N-representability conditions beyond T1 and T2: 7 electrons in 6 orbitals of the radical FN=[SiH] with its N–Si bond stretched to 2.50 Å

The radical FHNSi (SMILES FN=[SiH]), with its N–Si bond stretched from 1.61 to 2.50 Å. It lies in the xy plane. We keep 7 electrons in 6 atom-centred combinations of ROHF/6-31G orbitals of the doublet, and freeze the other 24. They are 1 = s(Si), 2 = s(N), 3 = pz(N), 4 = p(Si), 5 = pz(Si), 6 = p(N→Si).

H = Σ h_pq E_pq + ½ Σ (pq|rs)(E_pq E_rs − δ_qr E_ps), where E_pq = a_p†a_q + b_p†b_q, and a and b annihilate up and down electrons. Our bounds are for this finite model, defined by these rounded integrals, with h_pq = h_qp, (pq|rs) = (qp|rs) = (rs|pq) and all others zero. Repulsion integrals under 2 were replaced by their mean field. All energies are in millihartree.
h11 = −2250, h22 = −3593, h33 = −3107, h44 = −1748, h55 = −1756, h66 = −3106, h12 = −85, h14 = 74, h16 = −42, h24 = 53, h26 = −129, h35 = −15, h46 = 19
(11|11) = 453, (11|22) = 253, (11|33) = 241, (11|44) = 365, (11|55) = 373, (11|66) = 251, (22|22) = 721, (22|33) = 671, (22|44) = 200, (22|55) = 200, (22|66) = 668, (33|33) = 702, (33|44) = 194, (33|55) = 195, (33|66) = 630, (44|44) = 370, (44|55) = 329, (44|66) = 202, (55|55) = 375, (55|66) = 199, (66|66) = 702
(12|12) = 2, (14|14) = 70, (15|15) = 75, (16|16) = 3, (23|23) = 135, (26|26) = 129, (36|36) = 35, (45|45) = 22, (46|46) = 2
(11|12) = −5, (11|14) = −12, (11|16) = 4, (11|24) = 2, (11|26) = 35, (11|46) = −3, (22|12) = 9, (22|14) = −23, (22|16) = −16, (22|24) = −6, (22|26) = −3, (22|35) = −4, (22|46) = 8, (33|12) = 6, (33|14) = −24, (33|16) = −16, (33|24) = −7, (33|26) = 8, (33|35) = −5, (33|46) = 7, (44|12) = −6, (44|14) = 12, (44|16) = 5, (44|24) = 3, (44|26) = 24, (44|35) = −3, (44|46) = 3, (55|12) = −7, (55|16) = 4, (55|24) = 3, (55|26) = 22, (55|35) = −3, (66|12) = 6, (66|14) = −29, (66|16) = −18, (66|24) = −8, (66|26) = 19, (66|35) = −4, (66|46) = 7
(12|26) = −4, (14|16) = −2, (14|24) = −2, (14|26) = −9, (14|46) = 5, (15|23) = 10, (15|25) = −4, (15|34) = −2, (15|36) = 3, (15|45) = 6, (15|56) = 2, (16|26) = 4, (23|25) = −2, (23|34) = −3, (23|36) = 6, (23|56) = 2, (24|26) = 3, (26|35) = 2, (26|46) = −5

We want a narrow window on the energy E of the lowest doublet. What should we reach for if even the three-index conditions T1 and T2 aren't enough? The variational 2-RDM (two-electron reduced density matrix) lower bound, or bootstrap, is a semidefinite program. Its unknowns are the one- and two-body moments (expectation values), and it minimizes ⟨H⟩ under conditions that the true state meets. The moments that it finds, the minimizer, need not be those of any state. They can be taken real, and averaged over spin rotations and the changes of orbitals' signs that leave H unchanged. For an open shell, averaging over rotations makes the program smaller but the bound weaker. We start with the sum rules ⟨N⟩ = 7, ⟨E_pq N⟩ = 7⟨E_pq⟩ and ⟨S²⟩ = ¾, and with ⟨O†O⟩ ≥ 0 for every O that removes two electrons (the P condition), adds two (Q) or moves one (G). Once we have added the three-index conditions, we set a target for the gap. At each step we try several further conditions, and keep the cheapest that meets the target, or else the cheapest that gains at least three quarters as much as the best.

For orbital 1, say, n1 = E11, m1 = 2 − n1, q1 = n1 − 1, S1 is its spin, and z1 and s1 project on zero and single occupation. A configuration lists the number of electrons in each orbital. The upper bound comes from a trial state, here the lowest doublet eigenvector, at −12092.266. Its main configurations, with their weights rounded down, are 221011 58.8%, 222100 10.9%, 121111 9.9%, 222001 5.5%, 121012 4.6%, 122101 3.3%. Numbers are computed in floating point unless they are called proved. Proved bounds are rounded outwards. Unproved energies and gains can be off by 1 in their last digit, as we round them so that they add up. Working uses the printed numbers, an expectation value given without working uses the unrounded moments, and a 0 may be a small number rounded.

P, Q and G give −12117.993, which leaves a gap of 25.727. We show a few of the moments, rounded, in units of 10⁻³. We mostly pick ones that differ a lot from the trial state's, or that a test below depends on.
moment | meaning | trial state | minimizer
q5 | excess electrons in pz(Si) | −196 | −444
s3 | pz(N) singly occupied | 783 | 811
s5 | pz(Si) singly occupied | 783 | 515
q3q5 | excess electrons in pz(N) times excess electrons in pz(Si) | −206 | −247
S4·S6 | spin correlation of p(Si) and p(N→Si) | 6 | −144
E46 | an electron from p(N→Si) to p(Si) | −245 | −369
E51² | a pair from s(Si) to pz(Si) | −47 | −227
Against the trial state, the minimizer changes the terms of H that move no electrons by −2.89. Among the others, it saves most on moving a pair from s(Si) to pz(Si) (−13.47), then an electron from p(N→Si) to p(Si) (−10.54).

Erdahl's T1 condition is ⟨O†O + OO†⟩ ≥ 0 for any sum O of products of three annihilators. The three-body terms cancel. T2 is like T1, but for products of a creator followed by two annihilators. The negative eigenvalues of the whole T1 matrix, over spin orbitals, add up to −903 in those units, with most weight on products of the orbitals 145 (15%), 146 (13%), 135 (12%) and 335 (8%). Those of T2 add up to −2047, led by 1†16 (7%), 1†15 (6%), 1†14 (5%) and 1†13 (5%).

To find the numbered tests, we scan thousands of simple inequalities at the minimizer, and pick a few that it breaks, favouring short ones with a large estimated gain.

(1) An odd number of electrons in s(N) and pz(Si) leaves a net spin. With Y = m2 − 2 q3 − q5 and T = S2 + S5, Y + 2Tz is odd, so its square is at least 1, and averaging over rotations gives 3Y² + 4T² ≥ 3.
⟨Y²⟩ = ⟨5 + m2 + 2 z2 − 4 s3 − s5 − 4 m2q3 − 2 m2q5 + 4 q3q5⟩ = 5000 + 13 + 2(2) − 4(811) − 515 − 4(5) − 2(−2) + 4(−247) = 254
⟨T²⟩ = ⟨¾ s2 + ¾ s5 + 2 S2·S5⟩ = ¾(8) + ¾(515) + 2(0) ≈ 392
⟨3Y² + 4T² − 3⟩ = 3(254) + 4(392) − 3000 = −670, which is impossible. The trial state gives 165.

T2′ extends T2 by letting each of its two squares add its own single annihilators, on any of the same orbitals, to O.
Adding all of T1, which costs 2695, leaves 12.833. Adding all of T2′ as well, which costs 30201, leaves 6.571.

Step 1. Together they give −12098.837, which leaves a gap of 6.571. We set a target of 0.5. The unit is now 10⁻⁴.
moment | meaning | trial state | minimizer
q5 | excess electrons in pz(Si) | −1963 | −4110
s5 | pz(Si) singly occupied | 7830 | 5618
S4·S6 | spin correlation of p(Si) and p(N→Si) | 58 | −1334
E46 | an electron from p(N→Si) to p(Si) | −2446 | −3351
E51² | a pair from s(Si) to pz(Si) | −473 | −1305
Against the trial state, the minimizer changes the terms of H that move no electrons by −2.33. Among the others, it saves most on moving an electron from p(N→Si) to p(Si) (−7.84), then a pair from s(Si) to pz(Si) (−6.24).

We can ask that a few orbitals have a positive reduced density matrix, with only the electron numbers and spins that the other orbitals can complete. Its higher moments are new unknowns, shared with any other condition on those orbitals. Three-positivity is ⟨O†O⟩ ≥ 0 for every O with terms of degree one and three, with the three-body moments as new unknowns.
A condition's cost is its number of Lagrange multipliers: one for an equation or inequality, and r(r + 1)/2 for each spin block with r rows, which makes 2034 for P, Q and G. Its least eigenvalue is that of its matrix at the current minimizer, in the moments' units, with a row for each distinct product of operators. Its gain is the rise in the bound when we add it and solve again. A density matrix has a row for each allowed state. Higher moments are chosen to make the least eigenvalue as large as possible, even where kept conditions share them.
To search for good orbitals for a type and size of condition, we find its least eigenvalue on up to 20 sets, and try those where it is lowest.
condition | cost | least eigenvalue | gain
density matrix of {3,4,6} | 104 | −5.6 | 0.651
density matrix of {1,3,4,6} | 846 | −3.0 | 2.138
density matrix of {2,3,4,6} | 846 | −2.6 | 0.899
density matrix of {3,4,5,6} | 846 | −3.2 | 2.041
density matrices of all triples | 2080 | −5.9 | 2.210
three-positivity on {1,3,4,6} | 5732 | −22 | 1.025
three-positivity on {1,2,3,4,6} | 21330 | −26 | 2.029
three-positivity on {1,3,4,5,6} | 21330 | −44 | 3.519
We keep three-positivity on {1,3,4,5,6}, and the gap falls to 3.052.

Step 2.
moment | meaning | trial state | minimizer
s5 | pz(Si) singly occupied | 7830 | 6319
S3·S4 | spin correlation of pz(N) and p(Si) | −23 | −481
S4·S6 | spin correlation of p(Si) and p(N→Si) | 58 | −854
E46 | an electron from p(N→Si) to p(Si) | −2446 | −2995
E51² | a pair from s(Si) to pz(Si) | −473 | −1005

The Brillouin conditions are ⟨[H, E_pq]⟩ = 0, which holds in any eigenstate.
condition | cost | least eigenvalue | gain
Brillouin conditions | 15 | – | 0.061
density matrix of {2,3,6} | 104 | 0.02 | 0.163
density matrix of {1,2,3,5} | 846 | −0.29 | 0.102
density matrix of {1,2,4,6} | 846 | −0.60 | 0.317
density matrix of {3,4,5,6} | 846 | −0.31 | 0.572
density matrices of all triples | 2080 | −0.22 | 0.508
three-positivity on {1,2,4,6} | 5732 | −2.4 | 0.083
three-positivity on {1,2,3,4,6} | 21330 | −4.1 | 0.894
three-positivity on {1,2,4,5,6} | 21330 | −4.1 | 0.492
We keep three-positivity on {1,2,3,4,6}, and the gap falls to 2.158.

Step 3.
moment | meaning | trial state | minimizer
s5 | pz(Si) singly occupied | 7830 | 6224
S3·S4 | spin correlation of pz(N) and p(Si) | −23 | −624
S4·S6 | spin correlation of p(Si) and p(N→Si) | 58 | −987
E46 | an electron from p(N→Si) to p(Si) | −2446 | −3023
E51² | a pair from s(Si) to pz(Si) | −473 | −1031

condition | cost | least eigenvalue | gain
density matrix of {2,3,6} | 104 | 0.01 | 0.000
density matrix of {1,2,3,5} | 846 | −0.14 | 0.072
density matrix of {1,2,4,6} | 846 | −0.16 | 0.203
density matrix of {1,4,5,6} | 846 | −0.15 | 0.447
density matrix of {3,4,5,6} | 846 | −0.10 | 0.350
three-positivity on {2,3,4,6} | 5732 | 0.07 | 0.000
three-positivity on {1,2,3,4,5} | 21330 | −1.0 | 0.087
three-positivity on {1,2,3,5,6} | 21330 | −0.79 | 0.107
The last addition has cut the gain of the density matrix of {2,3,6} from 0.163 to 0.000. We keep the density matrix of {1,4,5,6}, and the gap falls to 1.711.

Step 4.
moment | meaning | trial state | minimizer
s5 | pz(Si) singly occupied | 7830 | 6399
S3·S4 | spin correlation of pz(N) and p(Si) | −23 | −540
S4·S6 | spin correlation of p(Si) and p(N→Si) | 58 | −888
E46 | an electron from p(N→Si) to p(Si) | −2446 | −2953
E51² | a pair from s(Si) to pz(Si) | −473 | −948
Against the trial state, the minimizer changes the terms of H that move no electrons by −1.34. Among the others, it saves most on moving an electron from p(N→Si) to p(Si) (−4.31), then a pair from s(Si) to pz(Si) (−3.56).

condition | cost | least eigenvalue | gain
density matrix of {2,3,6} | 104 | 0.01 | 0.000
density matrix of {1,2,3,5} | 846 | −0.07 | 0.043
density matrix of {2,3,5,6} | 846 | −0.08 | 0.176
density matrix of {3,4,5,6} | 846 | −0.06 | 0.427
three-positivity on {2,3,4,6} | 5732 | 0.06 | 0.000
three-positivity on {1,2,3,4,5} | 21330 | −1.4 | 0.089
three-positivity on {1,2,3,5,6} | 21330 | −0.78 | 0.117
The last addition has raised the gain of the density matrix of {3,4,5,6} from 0.350 to 0.427. We keep the density matrix of {3,4,5,6}, and the gap falls to 1.284.

We stop here, at our limit of four steps.

These four additions cost 44352, and fall short of the target. Leaving out each addition in turn would lose 0.575, 0.657, 0.524 and 0.427. With our additions but without T2′, the gap would be 1.683. For the member of the multiplet with Sz = S, which S₊ annihilates, instead of the average over rotations, P, Q, G, T1 and T2′ alone would leave 2.513.

For the conditions that we kept, the Lagrange multipliers write H as a constant plus terms with nonnegative expectation values (a sum-of-squares certificate, too long to print). Rounding them and the trial state, checking in exact arithmetic and rounding the result outwards proves −12093.551 ≤ E ≤ −12092.266.
Evaluating the certificate in the trial state shows where the remaining gap is, rounded so as to add up: 0.015 in Q, 0.004 in G, 0.215 in all of T2′, 0.304 in three-positivity on {1,3,4,5,6}, 0.334 in three-positivity on {1,2,3,4,6}, 0.245 in the density matrix of {1,4,5,6} and 0.167 in the density matrix of {3,4,5,6}. The other conditions have under 0.001 each.